N-representability conditions along a potential curve: starting from two C–H σ bonds and one lone pair of the anion CC[S-] with its C1–H6 bond stretched to 1.25 Å

We compare three geometries.
A. The anion C₂H₅S⁻ (SMILES CC[S-], with its heavy atoms numbered from the left), with its C1–H6 bond stretched from 1.09 to 1.25 Å. Bond lengths in Å: C1–H4 1.10.
B. The anion C₂H₅S⁻, with its C1–H6 bond stretched from 1.09 to 1.70 Å. Bond lengths in Å: C1–H4 1.10.
C. The anion C₂H₅S⁻, with its C1–H6 bond stretched from 1.09 to 2.45 Å. Bond lengths in Å: C1–H4 1.10.

We keep 6 electrons in 5 atom-centred combinations of RHF/6-31G orbitals, and freeze the other 28. They are 1 = sp(C1→H4), 2 = s(H4), 3 = sp(C1→H6), 4 = s(H6), 5 = p(S). At C, 3 = p(C1→H6).

H = Σ h_pq E_pq + ½ Σ (pq|rs)(E_pq E_rs − δ_qr E_ps), where E_pq = a_p†a_q + b_p†b_q, and a and b annihilate up and down electrons. Our bounds are for this finite model, defined by these rounded integrals, with h_pq = h_qp, (pq|rs) = (qp|rs) = (rs|pq) and all others zero. Repulsion integrals under 4 were replaced by their mean field. All energies are in millihartree. H leaves out the nuclear repulsion and the frozen electrons' energy, which change with the geometry, so only the gaps can be compared between geometries. Each integral is given at A/B/C.
h11 = −2037/−1944/−1840, h22 = −1600/−1557/−1498, h33 = −2027/−1859/−1681, h44 = −1621/−1469/−1247, h55 = −1187/−1172/−1157, h12 = −397/−412/−418, h13 = −123/−97/−64, h14 = −40/−15/1, h15 = 15/14/14, h23 = −53/−18/16, h24 = −34/−18/−5, h25 = −20/−19/−19, h34 = −304/−138/−37, h35 = −2/−7/−9, h45 = −10/−6/−2
(11|11) = 788/798/804, (11|22) = 484/488/489, (11|33) = 638/608/583, (11|44) = 347/285/217, (11|55) = 179/177/176, (22|22) = 808/810/813, (22|33) = 371/362/354, (22|44) = 247/215/175, (22|55) = 136/136/136, (33|33) = 748/666/594, (33|44) = 443/352/256, (33|55) = 188/186/186, (44|44) = 773/680/595, (44|55) = 173/161/145, (55|55) = 443/443/443
(12|12) = 13/13/13, (13|13) = 67/63/60, (14|14) = 4/0/0, (23|23) = 6/6/6, (34|34) = 12/9/7
(11|12) = 0/0/4, (11|13) = 25/15/5, (11|14) = 14/4/0, (11|15) = 12/12/12, (11|23) = 6/0/0, (11|34) = −24/−27/−27, (22|12) = 23/22/23, (22|13) = 21/8/0, (22|14) = 10/5/0, (22|15) = 5/5/5, (22|23) = −19/−24/−25, (22|24) = −6/−8/−8, (22|34) = −7/−8/−9, (33|12) = −20/−15/−12, (33|13) = 29/26/18, (33|14) = 5/0/0, (33|15) = 10/8/7, (33|23) = 18/15/12, (33|34) = −6/−15/−18, (33|35) = −4/0/0, (44|12) = −6/0/0, (44|13) = 24/22/15, (44|14) = −13/−5/0, (44|23) = 13/11/8, (44|24) = −4/0/0, (44|34) = 13/−4/−10, (44|45) = −4/0/0, (55|12) = −5/−5/−4, (55|13) = −10/−8/−7, (55|23) = 4/4/4
(12|13) = 6/0/0, (13|14) = −5/−6/−6, (13|34) = 5/4/0

We want one set of conditions that bounds the energy E of the lowest singlet well at all three geometries. Which are needed where? The variational 2-RDM (two-electron reduced density matrix) lower bound, or bootstrap, is a semidefinite program. Its unknowns are the one- and two-body moments (expectation values), and it minimizes ⟨H⟩ under conditions that the true state meets. The moments that it finds, the minimizer, need not be those of any state. They can be taken real, and averaged over spin rotations. We start with the sum rules ⟨N⟩ = 6, ⟨E_pq N⟩ = 6⟨E_pq⟩ and ⟨S²⟩ = 0, and with ⟨O†O⟩ ≥ 0 for every O that removes two electrons (the P condition), adds two (Q) or moves one (G). At each step we try further conditions, going on to larger ones, up to a limit, if none gains much. We shortlist them by their results, and from that list keep the cheapest that lowers the largest gap at least half as much as the best.

For orbital 1, say, α1 = a1†a1, β1 = b1†b1, α1′ = 1 − α1, n1 = E11, q1 = n1 − 1, S1 is its spin, and s1 projects on single occupation. Numbers are computed in floating point unless they are called proved. Proved bounds are rounded outwards. Unproved energies and gains can be off by 1 in their last digit, as we round them so that they add up. Working uses the printed numbers, an expectation value given without working uses the unrounded moments, and a 0 may be a small number rounded.

The upper bounds come from trial states. Their main configurations are given as the number of electrons in each orbital, with their weights rounded down.
At A, the lowest singlet eigenvector is at −6578.323, with 11112 36.0%, 20112 14.4%, 11202 12.6%, 02112 10.6%, 11022 9.7%, 20022 4.5%.
At B, the lowest singlet eigenvector is at −6066.439, with 11112 40.7%, 20112 16.2%, 02112 12.0%, 11022 10.3%, 11202 7.2%, 20022 5.1%.
At C, the lowest singlet eigenvector is at −5582.394, with 11112 47.2%, 20112 18.3%, 02112 14.2%, 11022 8.5%, 20022 4.4%, 11202 2.3%.

Step 1. P, Q and G leave gaps of 1.026, 1.411 and 1.961.

We look at A. We show a few of the moments, rounded, in units of 10⁻⁵. We mostly pick ones that differ a lot from the trial state's, or that a test below depends on.
moment | meaning | trial state | minimizer
S1·S3 | spin correlation of sp(C1→H4) and sp(C1→H6) | 1142 | 1489
S1·S4 | spin correlation of sp(C1→H4) and s(H6) | −1199 | −1493
S2·S3 | spin correlation of s(H4) and sp(C1→H6) | −1193 | −1495
S2·S4 | spin correlation of s(H4) and s(H6) | 1122 | 1486
S3·S4 | spin correlation of sp(C1→H6) and s(H6) | −46038 | −46287
E31² | a pair from sp(C1→H4) to sp(C1→H6) | −705 | −1113
E21E31 | electrons from sp(C1→H4) to s(H4) and from sp(C1→H4) to sp(C1→H6) | 848 | 388
Against the trial state, the minimizer changes the terms of H that move no electrons by −2.05. Among the others, it saves most on moving a pair from sp(C1→H4) to sp(C1→H6) (−0.27).

To find the numbered tests, we scan thousands of simple inequalities at the minimizer, and pick a few that it breaks, favouring short ones with a large estimated gain. For contrast, we sometimes add one that it meets.

Erdahl's T2 condition is ⟨O†O + OO†⟩ ≥ 0 for any sum O of products of a creator followed by two annihilators. The three-body terms cancel.
(1) This tests the amplitude for moving two electrons from s(H4) and sp(C1→H6) to sp(C1→H4) and s(H6) with the T2 operators u = b3†a3a4, v = b1†a1a4 and w = b1†a2a3, writing (u,v) for ⟨u†v + vu†⟩.
(u,u) = ⟨α3β3′α4 + α3′β3α4′⟩ = ⟨β3 − α3β3 + α3α4 − β3α4⟩ = 52432 − 21563 + 21 − 30879 = 11
(v,v) = ⟨α1β1′α4 + α1′β1α4′⟩ = ⟨β1 − α1β1 + α1α4 − β1α4⟩ = 53251 − 23733 + 25455 − 26450 = 28523
(w,w) = ⟨β1′α2α3 + β1α2′α3′⟩ = ⟨β1 − β1α2 − β1α3 + α2α3⟩ = 53251 − 29712 − 26807 + 24794 = 21526
(u,v) = ⟨−a1†b3†b1a3⟩ = 993
(u,w) = ⟨a4†b1†b3a2⟩ = 678
(v,w) = ⟨a1†a4†a3a2⟩ = 24342
For O = 8u − v + w, (O,O) = 64(11) + 28523 + 21526 − 16(993) + 16(678) − 2(24342) = −2971, which is impossible. The trial state gives 1290.

(2) The spin of sp(C1→H6) can couple to s(H6) only while that holds one electron, and S3·S4 is −¾ in a singlet and ¼ in a triplet. So S3·S4 ≥ −¾ s4.
⟨¾ s4 + S3·S4⟩ = ¾(61736) + (−46287) = 15, so it holds. The trial state gives 77.

We look at B. The unit is now 10⁻⁴.
moment | meaning | trial state | minimizer
S1·S3 | spin correlation of sp(C1→H4) and sp(C1→H6) | 148 | 224
S2·S4 | spin correlation of s(H4) and s(H6) | 138 | 215
S3·S4 | spin correlation of sp(C1→H6) and s(H6) | −5198 | −5221
E31² | a pair from sp(C1→H4) to sp(C1→H6) | −60 | −85
E31E41 | electrons from sp(C1→H4) to sp(C1→H6) and from sp(C1→H4) to s(H6) | 46 | 206
Against the trial state, the minimizer changes the terms of H that move no electrons by −2.93. Among the others, it saves most on moving two electrons from sp(C1→H4) to sp(C1→H6) and s(H6) (−0.19), then a pair from sp(C1→H4) to sp(C1→H6) (−0.16).

(3) This tests the amplitude for moving two electrons from sp(C1→H4) and sp(C1→H6) to s(H4) and s(H6) with the T2 operators u = b3†a3a4, v = b1†a1a4 and w = b2†a1a3.
(u,u) = ⟨α3β3′α4 + α3′β3α4′⟩ = ⟨β3 − α3β3 + α3α4 − β3α4⟩ = 4705 − 1223 + 3 − 3484 = 1
(v,v) = ⟨α1β1′α4 + α1′β1α4′⟩ = ⟨β1 − α1β1 + α1α4 − β1α4⟩ = 5371 − 2427 + 2834 − 2985 = 2793
(w,w) = ⟨α1β2′α3 + α1′β2α3′⟩ = ⟨β2 − α1β2 + α1α3 − β2α3⟩ = 4661 − 2965 + 2532 − 2333 = 1895
(u,v) = ⟨−a1†b3†b1a3⟩ = 149
(u,w) = ⟨a4†b2†b3a1⟩ = −77
(v,w) = ⟨−a4†b2†b1a3⟩ = −2078
For O = 10u − v − w, (O,O) = 100(1) + 2793 + 1895 − 20(149) − 20(−77) + 2(−2078) = −808, which is impossible. The trial state gives 231. Mixing in 808/1039 ≈ 78% of the trial state would repair it, so alone it can close at most that much of the gap.

We look at C.
moment | meaning | trial state | minimizer
S1·S3 | spin correlation of sp(C1→H4) and p(C1→H6) | 191 | 312
S2·S3 | spin correlation of s(H4) and p(C1→H6) | −203 | −312
S2·S4 | spin correlation of s(H4) and s(H6) | 162 | 282
E31² | a pair from sp(C1→H4) to p(C1→H6) | −49 | −93
E31E41 | electrons from sp(C1→H4) to p(C1→H6) and from sp(C1→H4) to s(H6) | 75 | 327
Against the trial state, the minimizer changes the terms of H that move no electrons by −3.78. Among the others, it saves most on moving two electrons from sp(C1→H4) to p(C1→H6) and s(H6) (−0.30), then a pair from sp(C1→H4) to p(C1→H6) (−0.26).

T1 is like T2, but for products of three annihilators. Three sets in braces give the orbitals for each of O's three factors. Doublet or quartet limits O to that spin.
A condition's cost is its number of Lagrange multipliers: one for an equation or inequality, and r(r + 1)/2 for each spin block with r rows, which makes 1000 for P, Q and G. Its gain is the rise in the bound when we add it and solve again.
To search for good orbitals for a type of condition, we estimate the gains of many choices at one geometry, solve with up to three of the most promising, and list the best at that geometry. Other candidates may just take the orbitals of a numbered test. In all we solve with 14 conditions, and list 10.
condition | cost | gain at A | gain at B | gain at C | largest gap
(3) alone | 1 | 0.117 | 0.265 | 0.254 | 1.707
(3) with any coefficients | 6 | 0.135 | 0.333 | 0.404 | 1.557
(2) for every choice of orbitals | 20 | 0.000 | 0.000 | 0.000 | 1.961
quartet T2 on {1,2,3}†{1,4}{3,4} | 45 | 0.225 | 0.534 | 0.572 | 1.389
quartet T1 | 55 | 0.000 | 0.000 | 0.000 | 1.961
T1 on {1,2}{2,4}{2,3,4} | 101 | 0.436 | 0.658 | 0.935 | 1.026
(1) for every choice of orbitals | 120 | 0.205 | 0.304 | 0.252 | 1.709
doublet T2 on {1,2}†{1,2}{3,4} | 136 | 0.199 | 0.288 | 0.714 | 1.247
T1 on {1,4}{1,2,4}{2,3,4} | 146 | 0.763 | 0.919 | 1.156 | 0.805
T2 on {1,3}†{1,3}{2,4} | 172 | 0.312 | 0.497 | 0.505 | 1.456
We keep T1 on {1,2}{2,4}{2,3,4}, and the gaps become 0.590, 0.753 and 1.026.

Step 2. The largest gap is at C. The unit is now 10⁻⁵.
moment | meaning | trial state | minimizer
q1q4 | excess electrons in sp(C1→H4) times excess electrons in s(H6) | 2628 | 3088
S1·S3 | spin correlation of sp(C1→H4) and p(C1→H6) | 1911 | 2283
S1·S4 | spin correlation of sp(C1→H4) and s(H6) | −2155 | −2522
E43 | an electron from p(C1→H6) to s(H6) | 74332 | 74349
E31² | a pair from sp(C1→H4) to p(C1→H6) | −491 | −1088

(4) This tests the amplitude for moving an electron from p(S) to s(H4) with the T2 operators u = b4†a1a2, v = b1†a2a3 and w = b4†a1a5.
(u,u) = ⟨α1α2β4′ + α1′α2′β4⟩ = ⟨β4 + α1α2 − α1β4 − α2β4⟩ = 114
(v,v) = ⟨β1′α2α3 + β1α2′α3′⟩ = ⟨β1 − β1α2 − β1α3 + α2α3⟩ = 22207
(w,w) = ⟨α1β4′α5 + α1′β4α5′⟩ = ⟨α1 − α1β4 − α1α5′ + β4α5′⟩ = 22355
(u,v) = ⟨a3†b4†b1a1⟩ = 927
(u,w) = ⟨a2†a5α1 − a2†a5β4⟩ = 1518
(v,w) = 0
For O = 19u − v − w, (O,O) = 361(114) + 22207 + 22355 − 38(927) − 38(1518) + 2(0) = −7194, which is impossible. The trial state gives 22541.

T2′ extends T2 by letting each of its two squares add its own single annihilators, on any of the same orbitals, to O. Braces limit O to some orbitals. We can ask that a few orbitals have a positive reduced density matrix, with only the electron numbers and spins that the other orbitals can complete. Its higher moments are new unknowns, shared with any other condition on those orbitals.
We solve with 16 conditions, and list 8.
condition | cost | gain at A | gain at B | gain at C | largest gap
T1 on {1,3,4} | 37 | 0.035 | 0.135 | 0.204 | 0.822
quartet T1 | 55 | 0.000 | 0.000 | 0.000 | 1.026
T2′ on {1,2} | 81 | 0.000 | 0.000 | 0.000 | 1.026
quartet T2 on {1,3,4}†{1,3,4}{2,3,4} | 171 | 0.289 | 0.382 | 0.396 | 0.630
T2 on {1,4}†{1,3}{2,5} | 172 | 0.000 | 0.001 | 0.034 | 0.992
T1 on {1,2,3,4} | 220 | 0.445 | 0.511 | 0.570 | 0.456
T2 on {1,2,3,4,5}†{3,4}{3,4} | 225 | 0.035 | 0.076 | 0.029 | 0.997
density matrices of {1,2,4}, {1,3,4} and {2,3,4} | 273 | 0.494 | 0.702 | 0.918 | 0.108
We keep T1 on {1,2,3,4}, and the gaps become 0.145, 0.242 and 0.456.

Step 3. The largest gap is at C. The unit is now 10⁻⁴.
moment | meaning | trial state | minimizer
S1·S3 | spin correlation of sp(C1→H4) and p(C1→H6) | 191 | 216
S1·S4 | spin correlation of sp(C1→H4) and s(H6) | −216 | −240
S2·S4 | spin correlation of s(H4) and s(H6) | 162 | 187
E15 | an electron from p(S) to sp(C1→H4) | −694 | −712
E25 | an electron from p(S) to s(H4) | 738 | 756

We solve with 21 conditions, and list 9.
condition | cost | gain at A | gain at B | gain at C | largest gap
T1 on {1,2,5} | 37 | 0.000 | 0.000 | 0.003 | 0.453
T1 on {1,2}{1,2,3}{1,2,5} | 115 | 0.000 | 0.002 | 0.084 | 0.372
T1 on {1,2,3,5} | 220 | 0.008 | 0.030 | 0.193 | 0.263
quartet T2 on {1,2,3,4} | 300 | 0.037 | 0.071 | 0.079 | 0.377
doublet T2 on {3,4}†{1,2,4}{1,4,5} | 406 | 0.000 | 0.002 | 0.048 | 0.408
density matrix of {1,2,3,4} | 475 | 0.139 | 0.241 | 0.452 | 0.006
T2 on {1,2,4}†{3,4}{1,2,3,4} | 786 | 0.008 | 0.036 | 0.066 | 0.390
all of T1 | 875 | 0.107 | 0.175 | 0.356 | 0.100
doublet T2 on {1,2,3,4}†{3,4}{1,2,3} | 990 | 0.026 | 0.060 | 0.102 | 0.354
We keep the density matrix of {1,2,3,4}, and the gaps become 0.006, 0.001 and 0.004.

The non-parallelity error, the largest gap less the smallest, has gone from 0.935 to 0.005. For comparison, P, Q and G would leave 0.038, 0.067 and 0.100 with all of T1 at a cost of 875, or 0.000, 0.000 and 0.000 with all of T2′ at a cost of 10455.

For the conditions that we kept, the Lagrange multipliers write H as a constant plus terms with nonnegative expectation values (a sum-of-squares certificate, too long to print). Rounding them and the trial states, checking in exact arithmetic and rounding the result outwards proves −6578.329 ≤ E(A) ≤ −6578.323, −6066.441 ≤ E(B) ≤ −6066.439 and −5582.399 ≤ E(C) ≤ −5582.393.
Evaluating the certificate in the trial state shows where the remaining gap at A is, rounded so as to add up: 0.002 in P, 0.001 in Q, 0.002 in G and 0.001 in the density matrix of {1,2,3,4}. The other conditions have under 0.001 each.